From DQ towards DQG, one inequality at a time: ClPP, (5e, 4o)

The model geometry is Cs, with these bond lengths in Å: P1–P2 2.00; P2–Cl 2.09. Angle: Cl–P2–P1 106°. H is the Coulomb Hamiltonian of 5 electrons in the 4 natural orbitals of a ²A′ CASSCF/def2-SVP solution, with 21 inner orbitals (17 a′, 4 a″) kept full. This finite model is defined by its integrals in double precision, and its lower bounds say nothing about the continuum.

Orbitals (Cs labels; main atomic weights):
1 (a′): σ*(P1–P2); P2 3s 39%, P1 3s 29%
2 (a″): π(P1–P2); P1 3p 50%, P2 3p 47%
3 (a′): P1 3p
4 (a″): π*(P1–P2); P1 3p 49%, P2 3p 49%

The determinant Φ with occupations |2210⟩ and unpaired spins up lies at −1140.5901 hartree. E is H's lowest doublet eigenvalue, in millihartree (mEh) from there, and −E will be called the correlation energy. Starting from the DQ lower bound, how much does each short violated inequality of type G buy?

Energy bounds are rounded outwards (lower ones down, upper ones up). The gaps and percentages that follow come from the printed numbers.

⟨H⟩ is linear in the one- and two-electron density matrices (the moments), so its minimum under conditions that every state obeys is a lower bound, here certified in interval arithmetic. The minimizing moments are called the optimum. With annihilators a, occupations n = a†a and their total N, ⟨B†B⟩ ≥ 0 for any linear combination B of monomials aa (D), a†a† (Q) or a†a (G). With S_z = S = 1/2, the sum rules are ⟨X(N↑ − 3)⟩ = ⟨X(N↓ − 2)⟩ = ⟨XS₊⟩ = 0 for X = 1 or a†a.

Full CI (10 ²A′ functions) gives a state Ψ with the leading weights |2210⟩ 0.921, |2012⟩ 0.060, |2111⟩ 0.014, |0212⟩ 0.0033, |1121⟩ 0.0013 and occupations 1.992, 1.864, 1.001, 0.143. Ψ proves E ≤ −30.7197 and is numerically exact, so a lower bound's gap to that is its own slack. DQ gives E ≥ −35.63, a gap of 16% of the correlation energy, and DQG gives E ≥ −30.7244 (0.015%, in 0.06 s). Each step below finds a few monomials that expose a violation in the last optimum, imposes the condition on all their combinations (a small block of its matrix), and minimizes again. Progress is given as a share of the way from DQ to DQG. Moments are uncertified, and those of the DQ optimum include the occupations 1.968, 1.868, 1.032, 0.133.

Step 1. The optimum violates G on orbitals 1 [σ*(P1–P2)], 2 [π(P1–P2)], 3 [P1 3p] and 4 [π*(P1–P2)]. Take B₁ = a†₄↓a₂↓, B₂ = a†₂↑a₄↑ and B₃ = a†₁↓a₃↓.
rounded mean of | Ψ | DQ
B₁†B₁ = n₂↓(1−n₄↓) = n₂↓ − n₂↓n₄↓ | 0.924 | 0.922
B₂†B₂ = (1−n₂↑)n₄↑ = n₄↑ − n₂↑n₄↑ | 0.064 | 0.055
B₃†B₃ = (1−n₁↓)n₃↓ = n₃↓ − n₁↓n₃↓ | 0.001 | 0.028
B₁†B₂ = a†₂↓a₄↓a†₂↑a₄↑ = a†₂↑a†₂↓a₄↓a₄↑ | −0.236 | −0.246
B₁†B₃ = a†₂↓a₄↓a†₁↓a₃↓ = a†₁↓a†₂↓a₄↓a₃↓ | 0.014 | 0.147
B₂†B₃ = a†₄↑a₂↑a†₁↓a₃↓ = −a†₁↓a†₄↑a₃↓a₂↑ | −0.004 | −0.001
For B = B₁ + 2B₂ − 2B₃, the last column gives ⟨B†B⟩ = 0.922 + 4×0.055 + 4×0.028 − 4×0.246 − 4×0.147 + 8×0.001 = −0.310, against 0.216 in Ψ. Then E ≥ −33.96, up by 1.67, and 34% of the way.

Step 2. The optimum violates G on orbitals 1 [σ*(P1–P2)], 2 [π(P1–P2)], 3 [P1 3p] and 4 [π*(P1–P2)]. Take B₁ = a†₄↑a₂↑, B₂ = a†₂↓a₄↓ and B₃ = a†₁↓a₃↓.
rounded mean of | Ψ | after step 1
B₁†B₁ = n₂↑(1−n₄↑) = n₂↑ − n₂↑n₄↑ | 0.923 | 0.921
B₂†B₂ = (1−n₂↓)n₄↓ = n₄↓ − n₂↓n₄↓ | 0.063 | 0.062
B₃†B₃ = (1−n₁↓)n₃↓ = n₃↓ − n₁↓n₃↓ | 0.001 | 0.020
B₁†B₂ = a†₂↑a₄↑a†₂↓a₄↓ = a†₂↑a†₂↓a₄↓a₄↑ | −0.236 | −0.235
B₁†B₃ = a†₂↑a₄↑a†₁↓a₃↓ = a†₁↓a†₂↑a₄↑a₃↓ | 0.028 | 0.085
B₂†B₃ = a†₄↓a₂↓a†₁↓a₃↓ = −a†₁↓a†₄↓a₃↓a₂↓ | −0.007 | 0.022
For B = B₁ + 2B₂ − 2B₃, the last column gives ⟨B†B⟩ = 0.921 + 4×0.062 + 4×0.020 − 4×0.235 − 4×0.085 − 8×0.022 = −0.207, against 0.179 in Ψ. Then E ≥ −33.26, up by 0.70, and 48% of the way.

Step 3. The optimum violates G on orbitals 1 [σ*(P1–P2)] and 4 [π*(P1–P2)]. Take B₁ = a†₄↑a₁↓ and B₂ = a†₁↑a₄↓.
rounded mean of | Ψ | after step 2
B₁†B₁ = n₁↓(1−n₄↑) = n₁↓ − n₁↓n₄↑ | 0.9231 | 0.9178
B₂†B₂ = (1−n₁↑)n₄↓ = n₄↓ − n₁↑n₄↓ | 0.0033 | 0.0029
B₁†B₂ = a†₁↓a₄↑a†₁↑a₄↓ = −a†₁↑a†₁↓a₄↓a₄↑ | 0.0553 | 0.0791
For B = B₁ − 8B₂, the last column gives ⟨B†B⟩ = 0.9178 + 64×0.0029 − 16×0.0791 = −0.1622, against 0.2495 in Ψ. Then E ≥ −32.77, up by 0.49, and 58% of the way.

Step 4. The optimum violates G on orbital 4 [π*(P1–P2)]. For B = a†₄↑a₄↓, B†B = (1−n₄↑)n₄↓ = n₄↓ − n₄↑n₄↓ has the mean 0.003 in Ψ, but −0.002 in that optimum. Then E ≥ −32.70, up by 0.07, and 60% of the way.

Step 5. The optimum violates G on orbitals 2 [π(P1–P2)] and 4 [π*(P1–P2)]. Take B₁ = a†₂↑a₂↓ and B₂ = a†₄↑a₄↓.
rounded mean of | Ψ | after step 4
B₁†B₁ = (1−n₂↑)n₂↓ = n₂↓ − n₂↑n₂↓ | 0.0033 | 0.0039
B₂†B₂ = (1−n₄↑)n₄↓ = n₄↓ − n₄↑n₄↓ | 0.0026 | 0.0000
B₁†B₂ = a†₂↓a₂↑a†₄↑a₄↓ = a†₂↓a†₄↑a₄↓a₂↑ | 0.0019 | 0.0054
In the last column B₂ has a mean square of about zero, which by Cauchy–Schwarz leaves no room for such a cross term. For B = B₁ − B₂, ⟨B†B⟩ = 0.0039 + 0.0000 − 2×0.0054 = −0.0069, against 0.0021 in Ψ. Then E ≥ −32.47, up by 0.23, and 64% of the way.

Step 6. The optimum violates G on orbitals 1 [σ*(P1–P2)], 2 [π(P1–P2)], 3 [P1 3p] and 4 [π*(P1–P2)]. Take B₁ = a†₃↑a₁↓, B₂ = a†₂↑a₂↓ and B₃ = a†₄↑a₄↓.
rounded mean of | Ψ | after step 5
B₁†B₁ = n₁↓(1−n₃↑) = n₁↓ − n₁↓n₃↑ | 0.0095 | 0.0107
B₂†B₂ = (1−n₂↑)n₂↓ = n₂↓ − n₂↑n₂↓ | 0.0033 | 0.0039
B₃†B₃ = (1−n₄↑)n₄↓ = n₄↓ − n₄↑n₄↓ | 0.0026 | 0.0025
B₁†B₂ = a†₁↓a₃↑a†₂↑a₂↓ = −a†₁↓a†₂↑a₃↑a₂↓ | 0.0029 | 0.0072
B₁†B₃ = a†₁↓a₃↑a†₄↑a₄↓ = a†₁↓a†₄↑a₄↓a₃↑ | −0.0015 | −0.0046
B₂†B₃ = a†₂↓a₂↑a†₄↑a₄↓ = a†₂↓a†₄↑a₄↓a₂↑ | 0.0019 | 0.0031
For B = B₁ − B₂ + B₃, the last column gives ⟨B†B⟩ = 0.0107 + 0.0039 + 0.0025 − 2×0.0072 − 2×0.0046 − 2×0.0031 = −0.0127, against 0.0028 in Ψ. Then E ≥ −32.05, up by 0.42, and 73% of the way.

Step 7. The optimum violates G on orbitals 2 [π(P1–P2)], 3 [P1 3p] and 4 [π*(P1–P2)]. Take B₁ = a†₂↑a₃↓ and B₂ = a†₄↑a₃↓.
rounded mean of | Ψ | after step 6
B₁†B₁ = (1−n₂↑)n₃↓ = n₃↓ − n₂↑n₃↓ | 0.0009 | 0.0024
B₂†B₂ = n₃↓(1−n₄↑) = n₃↓ − n₃↓n₄↑ | 0.0002 | −0.0007
B₁†B₂ = −n₃↓a†₄↑a₂↑ | 0.0002 | 0.0049
The last column's −0.0007 for B₂ is already impossible, and the cross term makes it worse. For B = B₁ − B₂, ⟨B†B⟩ = 0.0024 − 0.0007 − 2×0.0049 = −0.0081, against 0.0007 in Ψ. Then E ≥ −31.88, up by 0.17, and 76% of the way.

Step 8. The optimum violates G on orbitals 1 [σ*(P1–P2)], 2 [π(P1–P2)], 3 [P1 3p] and 4 [π*(P1–P2)]. Take B₁ = a†₄↑a₂↓, B₂ = a†₂↑a₄↓ and B₃ = a†₁↑a₃↓.
rounded mean of | Ψ | after step 7
B₁†B₁ = n₂↓(1−n₄↑) = n₂↓ − n₂↓n₄↑ | 0.9207 | 0.9183
B₂†B₂ = (1−n₂↑)n₄↓ = n₄↓ − n₂↑n₄↓ | 0.0603 | 0.0585
B₃†B₃ = (1−n₁↑)n₃↓ = n₃↓ − n₁↑n₃↓ | 0.0002 | 0.0023
B₁†B₂ = a†₂↓a₄↑a†₂↑a₄↓ = −a†₂↑a†₂↓a₄↓a₄↑ | 0.2356 | 0.2300
B₁†B₃ = a†₂↓a₄↑a†₁↑a₃↓ = a†₁↑a†₂↓a₄↑a₃↓ | −0.0137 | −0.0334
B₂†B₃ = a†₄↓a₂↑a†₁↑a₃↓ = −a†₁↑a†₄↓a₃↓a₂↑ | −0.0035 | −0.0033
For B = B₁ − 3B₂ + 3B₃, the last column gives ⟨B†B⟩ = 0.9183 + 9×0.0585 + 9×0.0023 − 6×0.2300 − 6×0.0334 + 18×0.0033 = −0.0555, against 0.0324 in Ψ. Then E ≥ −31.82, up by 0.06, and 78% of the way.

Step 9. The optimum violates G on orbitals 1 [σ*(P1–P2)], 2 [π(P1–P2)] and 4 [π*(P1–P2)]. Take B₁ = a†₂↑a₁↑, B₂ = a†₁↓a₄↓ and B₃ = a†₁↓a₂↓.
rounded mean of | Ψ | after step 8
B₁†B₁ = n₁↑(1−n₂↑) = n₁↑ − n₁↑n₂↑ | 0.0636 | 0.0627
B₂†B₂ = (1−n₁↓)n₄↓ = n₄↓ − n₁↓n₄↓ | 0.0036 | 0.0064
B₃†B₃ = (1−n₁↓)n₂↓ = n₂↓ − n₁↓n₂↓ | 0.0042 | 0.0035
B₁†B₂ = a†₁↑a₂↑a†₁↓a₄↓ = a†₁↑a†₁↓a₄↓a₂↑ | 0.0028 | 0.0037
B₁†B₃ = a†₁↑a₂↑a†₁↓a₂↓ = a†₁↑a†₁↓a₂↓a₂↑ | 0.0142 | 0.0161
B₂†B₃ = (1 − n₁↓)a†₄↓a₂↓ | −0.0002 | −0.0045
For B = B₁ − 2B₂ − 3B₃, the last column gives ⟨B†B⟩ = 0.0627 + 4×0.0064 + 9×0.0035 − 4×0.0037 − 6×0.0161 − 12×0.0045 = −0.0456, against 0.0170 in Ψ. Then E ≥ −31.61, up by 0.21, and 82% of the way.

Step 10. The optimum violates G on orbitals 3 [P1 3p] and 4 [π*(P1–P2)]. For B = a†₃↑a₄↓, B†B = (1−n₃↑)n₄↓ = n₄↓ − n₃↑n₄↓ has the rounded mean 0.0000 in Ψ, but −0.0012 in that optimum. Then E ≥ −31.57, up by 0.04, and 83% of the way.

Some later steps, taken in the same way:
step | type | the block's lowest eigenvalue | E ≥ | of the way | gap over −E
15 | G | −0.0015 | −31.29 | 88% | 1.9%
20 | G | −0.00084 | −31.25 | 89% | 1.7%
30 | G | −0.000061 | −31.14 | 92% | 1.4%
38 | G | −0.000004 | −31.14 | 92% | 1.4%

At step 10, withdrawing the block of step 1, 2, 3, 4, 5, 6, 7, 8, 9 or 10 would cost 0.94, 0.76, 0.57, under 0.01, under 0.01, 0.61, 0.17, 0.06, 0.20 or 0.04 mEh. After step 38 the search finds nothing more to add. After step 38, the whole matrix still has an eigenvalue of −0.0066 in G.